Closed-walk bounds for the Kitaev model on the bond-decorated square-octagon lattice, K = (3, 1)

Spins 1/2, with their three Pauli matrices Γ, sit on the infinite square-octagon lattice with an extra site on every bond. Its 2D cell has ten sites (A1 to A4, B1 to B4, C1, C2), and C1(0,1) is C1 shifted by (0,1) cells. Each cell's twelve bonds form two symmetry classes:
class 1, K₁ = 3: A1–B1, A1–B2, A2–B1, A2–B3, A3–B3, A3–B4, A4–B2, A4–B4 (making octagons)
class 2, K₂ = 1: A1–C1, A2–C2, A3–C1(0,1), A4–C2(1,0) (making three-site paths)
A site uses a different Γ for each of its bonds in H = Σ K ΓᵢΓⱼ. Bound the ground-state energy per site, e, without assuming a flux sector.

Bounds are rounded outwards (lower ones down, upper ones up), and any percentage after “over” down. Gaps come from the printed bounds.

Kitaev's mapping turns H into free Majorana fermions with conserved bond signs uᵢⱼ = −uⱼᵢ = ±1. For the best signs, e = −⟨|ε|⟩/2, averaged over the eigenvalues ε of Mᵢⱼ = iKuᵢⱼ. Row sums show |ε| ≤ 7. The moments μₙ = ⟨εⁿ⟩ count closed walks, and odd loops cancel against their reverses. Let w₁ be the mean product of iu around these loops, from −1 (π flux) to 1:
w₁: A1–B1–A2–B3–A3–B4–A4–B2, one octagon a cell
With ΣK² = 19 at A1, 18 at B1 and 2 at C1,
  μ₂ = 76/5
  μ₄ = 2096/5
  μ₆ = 12920
  μ₈ = 2093576/5 + (52488/5)w₁
  μ₁₀ = 69830776/5 + 997272w₁
  μ₁₂ = 2373228632/5 + (310046616/5)w₁

Per cell, M maps the amplitudes of six B and C sites onto only four A sites, so 1/5 of the modes are zero in every sector. Leaving those out makes μ₀ = 4/5. Cauchy–Schwarz gives e ≥ −√(μ₀μ₂)/2 ≥ −1.7436. An even polynomial that touches t = |ε| from above at 3 and 6 uses more:
  32076 + 6075t² − 108t⁴ + t⁶ − 26244t = (t − 3)²(t − 6)²(99 + 18t + t²) ≥ 0.
Averaging gives 26244⟨|ε|⟩ ≤ 428236/5 for any flux. So e ≥ −107059/65610 > −1.6318.

For a trial sector, take u = 1 along each bond as listed, but −1 on A2–B1, repeated in every cell. Then w₁ = −1, and this sector has μ₄ = 2096/5 and μ₆ = 12920. Hölder's inequality gives e ≤ −√(μ₂³/μ₄)/2 ≤ −1.4471, and polynomials under |ε| of degree 8, 12, 16, 20 and 60 give −1.6231, −1.6253, −1.6261, −1.6261 and −1.6261. An uncertified band sum is −1.6261.

Any even polynomial above |ε| on [0, 7] bounds e from below once every loop is given its worst flux. A linear program picks one of each degree, and Sturm's theorem checks it. The last two columns describe the uncertified optimum, and unlike the others use that two loops' signs can fix a third's.
degree | loop types | e ≥ | relative gap to −1.6261 | touches at t | w₁
2 | 0 | −1.7436 | 7.2% | 4.4 | –
4 | 0 | −1.6768 | 3.1% | 3.7, 7.0 | –
6 | 0 | −1.6266 | 0.031% | 2.5, 5.6 | –
8 | 1 | −1.6265 | 0.025% | 2.5, 5.6, 7.0 | −1
10 | 1 | −1.6263 | 0.012% | 2.5, 4.4, 5.6 | −1
12 | 1 | −1.6263 | 0.012% | 2.5, 3.7, 5.6, 7.0 | −1
14 | 1 | −1.6262 | 0.0061% | 2.4, 2.6, 5.6, 5.7 | −1
16 | 2 | −1.6262 | 0.0061% | 2.4, 2.6, 5.6, 5.7 | −1
18 | 2 | −1.6262 | 0.0061% | 2.4, 2.6, 4.2, 5.6, 5.7 | −1
20 | 4 | −1.6262 | 0.0061% | 2.3, 2.4, 2.6, 3.7, 5.6, 5.7 | −1

The best lower bound is the table's entry for degree 14, from a separate polynomial that isn't printed. So −1.6262 ≤ e ≤ −1.6261. At degree 20, and using that two loops' signs can fix a third's, w₁ ≥ −0.99 would force e ≥ −1.6260, so over 99% of those octagons have π flux.